Proving Temple's hypothesis for ¹A₁, ³A₁ and ³E in two electrons on charges 1/2, 1, 1/2, 1/2 and 1/2 (centred tetrahedron, R = 3 bohr)

Two electrons move in the continuum around fixed point charges: X(2), X(3), X(4) and X(5) form a regular tetrahedron, at a distance R from X(1) at its centre, where R = 3. In atomic units Ĥ = h₁ + h₂ + 1/r₁₂, with h = −∇²/2 − (1/2)/r_X(1) − 1/r_X(2) − (1/2)/r_X(3) − (1/2)/r_X(4) − (1/2)/r_X(5). Energies omit the Coulomb energy among the centres, 3·(1/4)/3 + (1/2)/3 + 3·(1/4)/4.899 + 3·(1/2)/4.899 ≈ 0.876. The point group is C3v, with X(1) at (0, 0, 0.50), X(2) at (0, 0, −2.50) and X(3) at (2.83, 0, 1.50) and the others placed by symmetry. In each of the sectors ¹A₁ (totally symmetric), ³A₁ and ³E (transforming like x), the levels are E₀ ≤ E₁ ≤ …, with each multiplet counted once. How much repulsion must a bound on E₁ keep for Temple's inequality to bound E₀?

Bounds are rounded outwards (lower ones and ρ down, upper ones up). Gaps and widths come from the printed numbers, and the gaps are rounded up.

For a normalized ψ of K symmetrized correlated Gaussians, λ = ⟨Ĥ⟩ is an upper bound and r = (Ĥ − λ)ψ is the residual. If λ < ρ ≤ E₁, then (Ĥ − E₀)(Ĥ − ρ) ≥ 0, which gives Temple's E₀ ≥ λ − ‖r‖²/(ρ − λ). Even with half its kinetic energy, h is certified to stay above −1.71. So with T the electrons' kinetic energy and any s > 0, Ĥ + c ≥ (T + s)/2 for c = 3.42 + s/2. Dividing the product by Ĥ + c discounts the residual's short wavelengths, and gives the weighted bound E₀ ≥ λ − μ(ρ + c)/(ρ − λ) for a certified μ ≥ 2⟨r|(T + s)⁻¹|r⟩. Both norms are rounded up far enough to cover the rounding of λ.

The states of h below −0.221 are counted by the eigenvalues above 1 of its Birman–Schwinger kernel. Expanding that in 1425 Sturmians, with a bound on the rest, shows that eigenvalue number 28 is at most 0.97, so there are only 27: 10×a₁ + 8×e + a₂. Gaussian orbitals |i⟩ approximate those, and 2×a₁ + e more allow for correlation. Bounds on their residuals prove h ≥ Σ eᵢ|i⟩⟨i| − 0.221(1 − P), where P projects on all 31. These are the main ones used below, with their radius about the centre of charge, their mean inverse distance from each kind of centre (which shows where they sit) and their e:

orbital | √⟨r²⟩ | ⟨1/r_X(1)⟩ | ⟨1/r_X(2)⟩ | ⟨1/r_X(3)⟩ | e
1a₁ | 2.54 | 0.47 | 0.82 | 0.25 | −1.0141
2a₁ | 2.81 | 0.54 | 0.51 | 0.32 | −0.8159
1e | 3.51 | 0.35 | 0.25 | 0.34 | −0.6448
3a₁ | 4.26 | 0.42 | 0.28 | 0.27 | −0.5201
4a₁ | 4.4 | 0.29 | 0.29 | 0.24 | −0.4639
2e | 4.3 | 0.26 | 0.30 | 0.25 | −0.4613
3e | 4.9 | 0.25 | 0.21 | 0.23 | −0.4065
5a₁ | 5.9 | 0.24 | 0.30 | 0.17 | −0.3862
4e | 6.7 | 0.21 | 0.17 | 0.18 | −0.3373
6a₁ | 6.5 | 0.21 | 0.19 | 0.22 | −0.3200
5e | 6.4 | 0.18 | 0.20 | 0.18 | −0.2830
6e | 6.8 | 0.17 | 0.18 | 0.17 | −0.2766

Without repulsion a configuration has its bare energy, the sum of its e. A state with an electron outside P is only known to lie above −1.0141 − 0.221 = −1.2351, a ceiling on every bound from these orbitals. Bazley's projection restores part of the repulsion: by Cauchy–Schwarz, 1/r₁₂ is at least the operator that is (Q r₁₂ Q)⁻¹ on a set Q of configurations and 0 elsewhere, so that replacement lowers every level. A bound is set either by an eigenvalue of the matrix inside Q or by something left outside. Q starts from the lowest two configurations. Each later step adds the lowest one outside if that holds the bound down, and otherwise the one that gains most at that step. The first few give a certificate: with their bare energies D on a diagonal and a rounded matrix M ≥ Q r₁₂ Q, completing squares in D + M⁻¹ − x leaves as many negative ones as there are eigenvalues below x. That is done with the exact M⁻¹ and shown rounded, without terms under 0.0005, and rounding M and x can leave it a little below the table's row for the same configurations. The conclusions use each table's last row, and not these short certificates. Each table also shows how far below λ the two bounds on E₀ fall with that ρ, rounded up.

¹A₁ has 12·13/2 (a₁⊗a₁) + 9·10/2 (e⊗e) + 1·2/2 (a₂⊗a₂) = 124 configurations. With K = 128 (54 s), λ = −1.636941, ‖r‖² = 0.00992, s = 1, c = 3.92 and μ = 1.44×10⁻⁵.

added to Q | its bare energy | ρ set by | ρ | ρ − λ | Temple gap | weighted gap
nothing |  | 1a₁ 2a₁ | −1.830 | −0.193059 | no bound | no bound
(1a₁)² | −1.0141 − 1.0141 = −2.0282 | Q's matrix | −1.643 | −0.006059 | no bound | no bound
1a₁ 2a₁ | −1.0141 − 0.8159 = −1.8300 | (2a₁)² | −1.632 | 0.004941 | 2.01 | 0.006669
(2a₁)² | −0.8159 − 0.8159 = −1.6318 | 1a₁ 3a₁ | −1.535 | 0.101941 | 0.0974 | 0.000337
1a₁ 3a₁ | −1.0141 − 0.5201 = −1.5342 | 1a₁ 4a₁ | −1.478 | 0.158941 | 0.0625 | 0.000222
1a₁ 4a₁ | −1.0141 − 0.4639 = −1.4780 | Q's matrix | −1.441 | 0.195941 | 0.0507 | 0.000183
2a₁ 4a₁ | −0.8159 − 0.4639 = −1.2798 | Q's matrix | −1.439 | 0.197941 | 0.0502 | 0.000181
all 124 |  | Q's matrix | −1.428 | 0.208941 | 0.0475 | 0.000172

In this order it takes two configurations to lift ρ above λ. For the first three, with x = −1.437:

rows of M | rows of M⁻¹, to four decimals | diagonal of D + M⁻¹ − x
2.61  −0.60  −0.58 | 0.4148  0.0795  0.0603 | −0.1764
−0.60  2.92  0.28 | 0.0795  0.3602  −0.0151 | −0.0328
−0.58  0.28  3.62 | 0.0603  −0.0151  0.2871 | 0.0923

The quadratic form is about −0.176(v₁ − 0.450v₂ − 0.342v₃)² + 0.113(v₃ + 0.107v₂)² + 0.0017v₂². Outside Q nothing is below 1a₁ 3a₁ at −1.5342, so E₁ ≥ −1.5342.

³A₁ has 12·11/2 (a₁⊗a₁) + 9·8/2 (e⊗e) = 102 configurations. With K = 128 (68 s), λ = −1.5702728, ‖r‖² = 0.00819, s = 1, c = 3.92 and μ = 6.54×10⁻⁶.

added to Q | its bare energy | ρ set by | ρ | ρ − λ | Temple gap | weighted gap
nothing |  | 1a₁ 3a₁ | −1.535 | 0.0352728 | 0.233 | 0.0004423
1a₁ 2a₁ | −1.0141 − 0.8159 = −1.8300 | 1a₁ 3a₁ | −1.535 | 0.0352728 | 0.233 | 0.0004423
1a₁ 3a₁ | −1.0141 − 0.5201 = −1.5342 | 1a₁ 4a₁ | −1.478 | 0.0922728 | 0.0888 | 0.0001731
1a₁ 4a₁ | −1.0141 − 0.4639 = −1.4780 | 1a₁ 5a₁ | −1.401 | 0.1692728 | 0.0484 | 0.0000974
1a₁ 5a₁ | −1.0141 − 0.3862 = −1.4003 | 2a₁ 3a₁ | −1.336 | 0.2342728 | 0.0350 | 0.0000722
2a₁ 3a₁ | −0.8159 − 0.5201 = −1.3360 | 1a₁ 6a₁ | −1.335 | 0.2352728 | 0.0349 | 0.0000719
1a₁ 6a₁ | −1.0141 − 0.3200 = −1.3341 | Q's matrix | −1.322 | 0.2482728 | 0.0330 | 0.0000685
all 102 |  | Q's matrix | −1.317 | 0.2532728 | 0.0324 | 0.0000673

Dropping the repulsion already gives ρ > λ. For the first three, with x = −1.322:

rows of M | rows of M⁻¹, to four decimals | diagonal of D + M⁻¹ − x
4.09  −0.65  −0.25 | 0.2506  0.0334  0.0128 | −0.2574
−0.65  4.88  0.01 | 0.0334  0.2094  0.0013 | −0.0028
−0.25  0.01  4.87 | 0.0128  0.0013  0.2060 | 0.0500

The quadratic form is about −0.257(v₁ − 0.130v₂ − 0.050v₃)² + 0.0506(v₃ + 0.058v₂)² + 0.0013v₂². Outside Q nothing is below 1a₁ 5a₁ at −1.4003, so E₁ ≥ −1.4003.

³E has 12·9 (a₁⊗e) + 9·8/2 (e⊗e) + 9·1 (e⊗a₂) = 153 configurations. With K = 128 (68 s), λ = −1.423559, ‖r‖² = 0.00965, s = 1, c = 3.92 and μ = 1.72×10⁻⁵.

added to Q | its bare energy | ρ set by | ρ | ρ − λ | Temple gap | weighted gap
nothing |  | 1a₁ 2e | −1.476 | −0.052441 | no bound | no bound
1a₁ 1e | −1.0141 − 0.6448 = −1.6589 | 2a₁ 1e | −1.461 | −0.037441 | no bound | no bound
1a₁ 2e | −1.0141 − 0.4613 = −1.4754 | Q's matrix | −1.436 | −0.012441 | no bound | no bound
2a₁ 1e | −0.8159 − 0.6448 = −1.4607 | 1a₁ 3e | −1.421 | 0.002559 | 3.78 | 0.016797
1a₁ 3e | −1.0141 − 0.4065 = −1.4206 | 1a₁ 4e | −1.352 | 0.071559 | 0.135 | 0.000618
1a₁ 4e | −1.0141 − 0.3373 = −1.3514 | 1a₁ 5e | −1.298 | 0.125559 | 0.0769 | 0.000360
1a₁ 5e | −1.0141 − 0.2830 = −1.2971 | 1a₁ 6e | −1.291 | 0.132559 | 0.0728 | 0.000342
all 153 |  | Q's matrix | −1.253 | 0.170559 | 0.0566 | 0.000269

In this order it takes three configurations to lift ρ above λ. For the first four, with x = −1.258:

rows of M | rows of M⁻¹, to four decimals | diagonal of D + M⁻¹ − x
4.48  −0.47  0.16  −0.15 | 0.2261  0.0232  −0.0064  0.0069 | −0.1748
−0.47  4.54  −0.29  −0.14 | 0.0232  0.2238  0.0138  0.0068 | 0.0064
0.16  −0.29  4.48  −0.10 | −0.0064  0.0138  0.2244  0.0044 | 0.0217
−0.15  −0.14  −0.10  5.32 | 0.0069  0.0068  0.0044  0.1884 | 0.0258

The quadratic form is about −0.175(v₁ − 0.133v₂ + 0.037v₃ − 0.039v₄)² + 0.0261(v₄ + 0.296v₂ + 0.159v₃)² + 0.0213(v₃ + 0.550v₂)² + 0.0007v₂². Outside Q nothing is below 1a₁ 4e at −1.3514, so E₁ ≥ −1.3514.

Below, E₀ is enclosed by λ and the smallest gap. Separate Ritz calculations bound E₁ from above. The width of E₀'s enclosure is given relative to the ionization energy (the ion's ground energy, from a separate trial function, less this level's upper bound: −1.014 + 1.636 = 0.622 for ¹A₁, −1.014 + 1.570 = 0.556 for ³A₁, −1.014 + 1.423 = 0.409 for ³E).

sector | leading configurations of E₀ → E₁ (uncertified) | E₀ | width | E₁ | E₁ − E₀
¹A₁ | (1a₁)² (70%) → 1a₁ 2a₁ (52%) | [−1.637113, −1.636941] | 0.028% | [−1.428, −1.401] | [0.208, 0.237]
³A₁ | 1a₁ 2a₁ (95%) → 1a₁ 3a₁ (84%) | [−1.5703401, −1.5702728] | 0.012% | [−1.317, −1.309] | [0.253, 0.262]
³E | 1a₁ 1e (94%) → 1a₁ 2e (66%) | [−1.423828, −1.423559] | 0.066% | [−1.253, −1.246] | [0.170, 0.178]

The second Ritz value of ψ's Gaussians, −1.305 in ³A₁ and −1.229 in ³E, is above E₁ and would be a false ρ. The lowest triplet is ³A₁, as the same methods give ³E ≥ −1.423828 and at least −1.2351 in every other sector.